Ground-state phase diagram of the Ising model on the centred rectangular lattice

The infinite centred rectangular lattice consists of the integer points (x, y) with x + y even, with metric R² = x² + 2y². Each site has a spin σ = ±1, and H = Σ J σᵢσⱼ, counting each pair once, with couplings labelled by symmetry class.

class | R² | example | pairs per site
1 | 3 | (0,0) to (1,1) | 2
4 | 11 | (0,0) to (3,1) | 2
5 | 12 | (0,0) to (2,2) | 2

Bound the ground-state energy per site, E₀, for all real J₁, J₄ and J₅.

With spatial averages C = ⟨σᵢσⱼ⟩, the energy per site is E = 2J₁C₁ + 2J₄C₄ + 2J₅C₅. An inequality that holds in every state of a small cluster can be averaged over all the cluster's symmetry images. That makes it a linear constraint on these moments in any configuration, periodic or not. Below, a, b, c, … are the values on a cluster's sites, in order, and brackets give the classes of their pairs.

On the straight row a (0,0), b (1,1), c (2,2) [ab, bc in class 1; ac in 5], ⟨(a−b+c)²⟩ = 3 − 4C₁ + 2C₅ ≥ 1, as the sum is odd, so L₁ = 1 − 2C₁ + C₅ ≥ 0.
On the triangle a (1,−1), b (0,0), c (3,1) [ab in 1; bc in 4; ac in 5], (a−b+c)² ≥ 1 gives L₂ = 1 − C₁ − C₄ + C₅ ≥ 0.
On the sites of L₂, (b+c−a)² ≥ 1 gives L₃ = 1 − C₁ + C₄ − C₅ ≥ 0.
On the sites of L₂, (a+b−c)² ≥ 1 gives L₄ = 1 + C₁ − C₄ − C₅ ≥ 0.
On the sites of L₂, (a+b+c)² ≥ 1 gives L₅ = 1 + C₁ + C₄ + C₅ ≥ 0.
On the sites of L₁, (a+b+c)² ≥ 1 gives L₆ = 1 + 2C₁ + C₅ ≥ 0.

These enclose a polytope with 5 vertices. As E is linear, its least value at a vertex bounds E₀ from below.

vertex | k with Lₖ = 0 | C₁ | C₄ | C₅ | E
I | 1, 2, 3, 4 | 1 | 1 | 1 | 2J₁ + 2J₄ + 2J₅
II | 3, 4, 5, 6 | −1 | −1 | 1 | 2J₅ − 2J₁ − 2J₄
III | 2, 4, 6 | −1/3 | 1 | −1/3 | (6J₄ − 2J₁ − 2J₅)/3
IV | 1, 2, 5, 6 | 0 | 0 | −1 | −2J₅
V | 1, 3, 5 | 1/3 | −1 | −1/3 | (2J₁ − 6J₄ − 2J₅)/3

Periodic structures realize these:
I: σ = +1 everywhere.
II: σ = −1 only where x ≡ 0 mod 2 (2-site cell).
III: σ = +1 only where x ≡ 0 mod 3 (3-site cell).
IV: σ = −1 only where y ≡ 0, 1 mod 4 (4-site cell).
V: σ = −1 only where x ≡ 0, 1, 2 mod 6 (6-site cell).

As all 5 are realized, the bound is always exact. A realized vertex is a ground state wherever no adjacent vertex (in brackets) is lower:
I: J₁ + J₄ ≤ 0 (II), J₁ + J₅ ≤ 0 (III), J₁ + J₄ + 2J₅ ≤ 0 (IV), J₁ + 3J₄ + 2J₅ ≤ 0 (V).
II: J₁ + J₄ ≥ 0 (I), J₁ + 3J₄ ≥ 2J₅ (III), J₁ + J₄ ≥ 2J₅ (IV), J₁ ≥ J₅ (V).
III: J₁ + J₅ ≥ 0 (I), 2J₅ ≥ J₁ + 3J₄ (II), J₁ ≥ 3J₄ + 2J₅ (IV).
IV: J₁ + J₄ + 2J₅ ≥ 0 (I), 2J₅ ≥ J₁ + J₄ (II), 3J₄ + 2J₅ ≥ J₁ (III), J₁ + 2J₅ ≥ 3J₄ (V).
V: J₁ + 3J₄ + 2J₅ ≥ 0 (I), J₅ ≥ J₁ (II), 3J₄ ≥ J₁ + 2J₅ (IV).

The last table starts from the box in which each moment has its own range, and admits the Lₖ by cluster size. It counts the region's vertices and those that a structure realizes. The searches whose results were kept took 0.4 s.

inequalities | vertices | realized | relative volume
none | 8 | 2 | 4.50
up to 3 sites | 5 | 5 | 1.00